Is there a gap in a qutrit chain with the moves 10 ↔ 20, 11 ↔ 22 and 12 ↔ 21?

Each site of an infinite chain has the states |0⟩, |1⟩, |2⟩, and H = Σhᵢ, where hᵢ acts on 2 consecutive sites as P₁ + P₂ + P₃ + (1/2)P₄, with orthogonal projectors on
P₁: |10⟩ − |20⟩
P₂: 2|11⟩ − |22⟩
P₃: 3|12⟩ − |21⟩
P₄: |02⟩
Bound Δ, the infimum of the positive spectrum over all finite defects and domain walls between zero-energy states.

All bounds are rounded outwards (lower ones down, upper ones up). The percentage width comes from the printed bounds, as does the percentage after “at least”, which is rounded down.

The moves conserve the count N(1) + N(2). Up to period 3, the repeating pattern on which no term acts is 0.

Upper bounds. H maps a finite defect in such patterns only to other shapes and positions of it, and any positive level among these is at least Δ. A search of hundreds of defects for low levels gave these examples:
- …000 11 000…, …000 22 000…, …000 12 000… and …000 21 000… form a closed class, which stays in place. On it 10H = [[13,−4,−5,0], [−4,12,0,−5], [−5,0,14,−3], [0,−5,−3,11]]. Here the lowest level is at most 0.3827, a root of 400x⁴ − 2000x³ + 3440x² − 2350x + 499.
- …000 101 000…, …000 201 000…, …000 102 000… and …000 202 000… form a closed class, which stays in place. On it 2H = [[2,−1,−1,0], [−1,3,0,−1], [−1,0,3,−1], [0,−1,−1,4]]. Here the lowest level is (3 − √5)/2 ≤ 0.3820.
- …000 1 000… and …000 2 000… form a closed class, which stays in place. On it 2H = [[1,−1], [−1,2]]. Here the lowest level is (3 − √5)/4 ≤ 0.190984.

On 3 sites, h₁+h₂ splits the strings on which it acts into connected classes:
002: 1/2
010 020: [[1,−1], [−1,2]]/2, characteristic polynomial 4x² − 6x + 1, eigenvalues (3 − √5)/4, (3 + √5)/4
011 022: [[8,−4], [−4,7]]/10, characteristic polynomial 10x² − 15x + 4, eigenvalues (15 − √65)/20, (15 + √65)/20
012 021: [[9,−3], [−3,6]]/10, characteristic polynomial 20x² − 30x + 9, eigenvalues (15 − 3√5)/20, (15 + 3√5)/20
100 200 (and 1 more with this spectrum): [[1,−1], [−1,1]]/2, eigenvalues 0, 1
102 202: [[2,−1], [−1,2]]/2, eigenvalues 1/2, 3/2
110 120 210 220: [[13,−5,0,−4], [−5,14,−3,0], [0,−3,6,−5], [−4,0,−5,7]]/10, characteristic polynomial 200x⁴ − 800x³ + 1000x² − 400x + 1, eigenvalues 0.00252, 0.929, 1.07, 2.00
111 122 212 221 (and 1 more with this spectrum): [[16,−4,0,−4], [−4,11,−3,0], [0,−3,10,−3], [−4,0,−3,3]]/10, characteristic polynomial 2500x⁴ − 10000x³ + 12675x² − 5350x + 256, eigenvalues 0.0546, 0.810, 1.19, 1.95

A short certificate, checked exactly, is M = 0.1{h₁,h₂} + 0.55{h₂,h₃} + 0.35{h₃,h₄} + 0.8{h₁,h₃} + 0.2{h₂,h₄} + {h₁,h₄} + ΣᵢΣ_P aᵢ(P) g(P) Pᵢ ≥ 0, where h = Σg(P) P:
projector | g | a₁, a₂, a₃, a₄ | g − Σa
P₁ | 1 | 0.01, 0.15, 0.45, 0.24 | 0.15
P₂ | 1 | 0.5, 0.2, 0, 0.15 | 0.15
P₃ | 1 | 0.05, 0.45, 0.3, 0.05 | 0.15
P₄ | 1/2 | 0.03, 0.17, 0.14, 0.01 | 0.15
The anticommutators have total weight 1 at each distance up to 3, as in H², and farther terms commute and have products ≥ 0. So the translates of M add up to at most H² − 0.15H, and Δ ≥ 0.15.

Lower bounds. Let εₘ be the least nonzero level of m consecutive terms with open ends. Terms more than 1 apart commute, so their products are ≥ 0, and ‖h‖ ≤ 1. Squaring the block and adding its translates, as Knabe did, then gives Δ ≥ (mεₘ − 1)/(m − 1), which no length below makes positive. More flexibly, a semidefinite program makes Σᵢⱼhᵢhⱼ/(m − |i − j|) − γΣhᵢ/m + Y⊗1 − 1⊗Y ≥ 0 on the block, where Y acts on the excited states of m − 1 terms, within each class of strings that they connect. Over all translates Y cancels and only distant products are missing, so H² ≥ γH and Δ ≥ γ.
m | largest matrix | εₘ ≥ | in the class of | unknowns in Y | γ | seconds
2 | 4 | 0.00251 | 110 | 4 | fails (≈ −0.89) | 0.02
3 | 8 | 0.00251 | 1100 | 45 | 0.190982 | 0.07
4 | 16 | 0.00251 | 11000 | – | not run | 0.03
5 | 32 | 0.00251 | 110000 | – | not run | 0.07
6 | 64 | 0.00251 | 1100000 | – | not run | 0.2
7 | 128 | 0.00251 | 11000000 | – | not run | 0.4

What mattered at m = 3. Each version of that inequality is limited by a worst block state (uncertified), whose products at distance 0, 1, … add up to about the best γ, in units of its energy. With Y = 0 it has 50, 50, ≈0% of its energy on successive terms (averaged over degenerate states), whereas Y forces equal shares.
version | % of its energy in the leading parts of h | products by distance | γ
Y = 0 | P₁: 50, P₂: 25, P₃: 25 | 1.000, −1.496, ≈0 | none
no products beyond distance 1 | P₃: 78, P₂: 22 | 1.000, −0.843 | 0.157
full | P₄: 72, P₁: 28 | 0.638, −0.447, ≈0 | 0.190982

So 0.190982 ≤ Δ ≤ 0.190984, a width of 0.0010% of the upper bound. The level ε₇ ≤ 0.00252, with 50, 50, ≈0, ≈0, ≈0, ≈0, ≈0% of its energy on successive terms (averaged over its degenerate states), lies at least 98% below Δ: the ends put it inside the bulk gap.